The low levels of He₆H¹²⁺ as a piece of the simple cubic lattice

Nuclei 1–7, of charges 2, 1, 2, 2, 2, 2, 2, are fixed at (0,0,0), (0,0,1), (0,1,0), (0,1,1), (1,0,0), (1,0,1) and (1,1,1). An electron in ℝ³, at distances r₁, …, r₇ from them, has H = −½Δ − 2/r₁ − 1/r₂ − 2/r₃ − … − 2/r₇ in atomic units. Which levels lie below −6.48, and in what order?

Bounds are rounded outwards (lower ones down, upper ones up). Gaps come from the printed bounds.

The point group C₃v makes the sites within {1,4,6} and {3,5,7} equivalent. Its 3 symmetry sectors are named here by a function that belongs to each, about the centroid, (s) being the invariant one; (x−y) is 2-fold. The second level of (s) is called 2(s). One s orbital on each of the 7 sites spans 3×(s) and 2×(x−y).

The table gives the distances Rᵢⱼ and, from their unrounded values, the potential of the other charges Zⱼ and ⟨H⟩ (rounded up) in each nucleus's own 1s orbital.
site | to 1 | to 2 | to 3 | to 4 | to 5 | to 6 | to 7 | Σ Zⱼ/Rᵢⱼ | 1s energy
1 | 0 | 1 | 1 | 1.41 | 1 | 1.41 | 1.73 | 8.98 | −10.6
2 | 1 | 0 | 1.41 | 1 | 1.41 | 1 | 1.41 | 10.2 | −8.51
3 | 1 | 1.41 | 0 | 1 | 1.41 | 1.73 | 1.41 | 8.69 | −10.4

By Birman–Schwinger, the levels below −(3.6)²/2 are as many as the eigenvalues above 3.6 of Σ ZᵢPᵢₙ/n, where Zᵢ is site i's charge and Pᵢₙ projects on its shell n of Sturmians (hydrogen orbitals with exponent 3.6) in the inner product of −½Δ + 6.48. Past shell N, replacing 1/n by 0 can only lower that count, and by 1/(N+1) only raise it. The larger count is finite once 13/(N+1) < 3.6, from N = 3 on. Interval arithmetic gives these numbers of levels in each sector, and of states in all:
N | (s) | (x−y) | others | states | time
2 | ≥1 | ≥0 | ≥0 | ≥1 | 10 ms
3 | 1–8 | 1–8 | 0–1 | 3–25 | 30 ms
4 | 2–5 | 1–3 | 0 | 4–11 | 40 ms
6 | 4 | 3 | 0 | 10 | 90 ms
So exactly 10 states, not counting spin, lie below −6.48.

Moving the exponent from 3.6 until a count changes encloses each level E.
level | N=4 (0.3 s) | N=6 (0.5 s) | N=10 (4.7 s) | functions | last gap/(−E)
1(s) | [−12.92, −12.04] | [−12.76, −12.62] | [−12.720, −12.689] | 534 | 0.2%
2(s) | [−9.96, −8.42] | [−9.60, −9.39] | [−9.539, −9.503] | 534 | 0.4%
3(s) | [−8.06, −5.84] | [−7.57, −7.36] | [−7.515, −7.488] | 534 | 0.4%
4(s) | [−7.60, −5.15] | [−6.98, −6.72] | [−6.908, −6.878] | 534 | 0.4%
1(x−y) | [−11.2, −9.1] | [−10.83, −10.55] | [−10.746, −10.688] | 896 | 0.5%
2(x−y) | [−9.50, −5.79] | [−8.74, −8.17] | [−8.579, −8.481] | 896 | 1%
3(x−y) | [−7.17, −5.01] | [−6.93, −6.77] | [−6.9035, −6.8936] | 896 | 0.1%
Of 12 pairs of levels in different sectors, these columns order 6, 11 and 11. N = 10 proves 1(s) < 1(x−y) < 2(s) < 2(x−y) < 3(s) < (4(s), 3(x−y), overlapping).

The counts are also what Lehmann's method needs. If (H−λ)(H+6.48) is negative on the span of m independent trial functions of a sector, the top m of its counted levels lie above λ. With Ritz's upper bounds, even-tempered s, p, d and f Gaussians of that symmetry give
1(s) in [−12.708737, −12.708676], 2(s) in [−9.52446, −9.52417], 3(s) in [−7.5087, −7.5047] and 4(s) in [−6.9015, −6.8951] (280 functions, 50 s);
1(x−y) in [−10.724801, −10.724735], 2(x−y) in [−8.54007, −8.53993] and 3(x−y) in [−6.9034, −6.9005] (345 functions, 114 s).
Taking the better of each pair of bounds, 1(s) < 1(x−y) < 2(s) < 2(x−y) < 3(s) < (3(x−y), 4(s), overlapping).

The first excitation, to 1(x−y), costs between 1.98 and 1.99.

With all lengths times 0.5, N = 10 gives 1(s) in [−22.014, −21.994], 1(x−y) in [−15.717, −15.686], 2(s) in [−13.866, −13.851], 2(x−y) in [−9.770, −9.735], 3(s) in [−10.0971, −10.0923], 3(x−y) in [−8.5713, −8.5661] and 4(s) in [−8.5630, −8.5538]. So on the way 2(x−y) crosses 3(s).